Hydrogen in a hard sphere with a cubic field and a magnetic field

In atomic units and without spin, H = ½(p + A)² − 1/r + 0.0005(x⁴ + y⁴ + z⁴ − 3x²y² − 3y²z² − 3z²x²), with A = 0.2(−y, x, 0), in the continuum ball r < 6, with ψ = 0 at its wall. Enclose E, the lowest level with L_z ≡ 3 mod 4 and even parity in z. Levels are counted within that sector.

Bounds are rounded outwards (lower ones and floors down, upper ones up). Gaps come from the printed numbers.

Split off U = 0.0005(x⁴ + y⁴ + z⁴ − 3x²y² − 3y²z² − 3z²x²) + 0.02(x² + y²), which is at least −0.432 in the ball. The rest, including 0.2L_z, separates, and local energies bound its first levels:
level | orbital (m) | at least | with U = −0.432
1 | 2p (−1) | −0.2556 | −0.6876
2 | 6h (−5) | −0.0171 | −0.4491
3 | 4f (−1) | 0.2215 | −0.2105
4 | 3p (−1) | 0.2215 | −0.2105
5 | 8k (−5) | 0.6669 | 0.2349
6 | 10m (−9) | 0.6771 | 0.2451
7 | 6h (−1) | 0.7829 | 0.3509

Try f = r(6 − r)Y(1, −1), where Y(ℓ, m) are normalized spherical harmonics with Condon–Shortley signs.
  (x⁴ + y⁴ + z⁴ − 3x²y² − 3y²z² − 3z²x²)Y(1, −1) = r⁴[−(√210/63)Y(3, 3) − (√14/21)Y(3, −1) + (√2310/1386)Y(5, 3) + (√55/33)Y(5, −1) + (5√462/462)Y(5, −5)], and ⟨r⁴⟩ = 3024/11.
  (x² + y²)Y(1, −1) = r²[(4/5)Y(1, −1) − (2√14/35)Y(3, −1)], and ⟨r²⟩ = 15.
With ⟨½p²⟩ = 7/24 and ⟨1/r⟩ = 7/24, E ≤ 7/24 − 7/24 − 0.2 + 0.24 ≤ 0.0400, and the variance is 0.1115. Temple's bound E ≥ ⟨H⟩ − variance/(ρ − ⟨H⟩) needs a floor ρ under level 2 but above ⟨H⟩, and −0.4491 is too low.

To raise it, replace U by sU − 0.432(1 − s), so that every level rises with s. A floor ρ for one level then stays valid at larger s. There, each negative root of (H − ρ)v = μ(H − ρ)²v in a basis gives a floor ρ + 1/μ for one of the levels below (Lehmann). With 168 polynomials, and each s chosen beforehand from their Ritz values:
s | floor used | new floors, from level 1 | seconds, given the matrices
0.1 | 0.3509 for level 7 | −0.6279, −0.3668, −0.1556, −0.1406, 0.3048, 0.3355 | 0.01
0.7 | 0.3048 for level 5 | −0.2813, 0.1100, 0.1718, 0.2779 | 0.01
0.85 | 0.2779 for level 4 | −0.1971, 0.2240, 0.2538 | 0.01
With ρ = 0.2240 as the floor for level 2, the single function f gives about 0.04000 − 0.1115/0.184, so E ≥ −0.57. Four orthogonal functions, each normalized, do better:
function | row of H | row of H² | coefficient
r(6 − r)Y(1, −1) | 0.0400, 0.2837, −0.1016, −0.0091 | 0.11312, 0.27869, −0.09930, −0.09632 | 15
r(6 − r)(r − 15/4)Y(1, −1) | 0.2837, 0.5611, −0.0855, −0.0796 | 0.27869, 1.02225, −0.19589, −0.30172 | −4
r³(6 − r)Y(3, −1) | −0.1016, −0.0855, 0.5634, 0.4310 | −0.09930, −0.19589, 0.72540, 1.74275 | 4
r³(6 − r)(r − 9/2)Y(3, −1) | −0.0091, −0.0796, 0.4310, 1.5933 | −0.09632, −0.30172, 1.74275, 6.09104 | −1
That mixture has ⟨H⟩ ≈ −18.7265/258 ≈ −0.0726, ⟨H²⟩ ≈ 6.94896/258 ≈ 0.02693 and variance 0.0217, so −0.146 ≤ E ≤ −0.072.

Lehmann's lower bound is Temple's for the best mixture. Here it and Ritz's upper bound use polynomials in r, x, y and z that vanish at the wall, and Δ ≈ 0.443 is the distance to level 2.
degree | functions | Lehmann from 0.2240 | Ritz | gap/Δ | seconds, given the matrices
2 | 1 | −0.57 | 0.05 | 1.4 | 0.006
3 | 2 | −0.171 | −0.084 | 0.20 | 0.003
4 | 5 | −0.121 | −0.110 | 0.025 | 0.003
5 | 8 | −0.1150 | −0.1126 | 0.0054 | 0.003
6 | 14 | −0.11404 | −0.11311 | 0.0021 | 0.003
8 | 30 | −0.11363 | −0.11349 | 3.2e-4 | 0.004
10 | 55 | −0.113520 | −0.113508 | 2.7e-5 | 0.005
12 | 91 | −0.11351094 | −0.11351018 | 1.7e-6 | 0.007
15 | 168 | −0.113510252 | −0.113510238 | 3.2e-8 | 0.02
The first floor, −0.4491, is below E itself.

The best function has ⟨x⁴ + y⁴ + z⁴ − 3x²y² − 3y²z² − 3z²x²⟩ ≈ −10.4 (f has 0) and ⟨x² + y²⟩ ≈ 6.38 (f has 12.0), and its largest weights are 0.9864 on Y(1, −1), 0.0119 on Y(3, −1), 0.0014 on Y(5, −5), 1.3e-4 on Y(3, 3) and 1.1e-4 on Y(5, −1) (uncertified).

Scaling the applied fields:
factor | steps in s | level 2's floor before | after | lower | upper
0.1 | 0 | 0.3583 | 0.3583 | −0.073910 | −0.073909
0.3 | 1 | 0.2319 | 0.3674 | −0.100968 | −0.100966
0.7 | 1 | −0.0209 | 0.3331 | −0.121025 | −0.121024
1 | 3 | −0.4491 | 0.2240 | −0.113511 | −0.113510
At factor 1.3 no bound was found.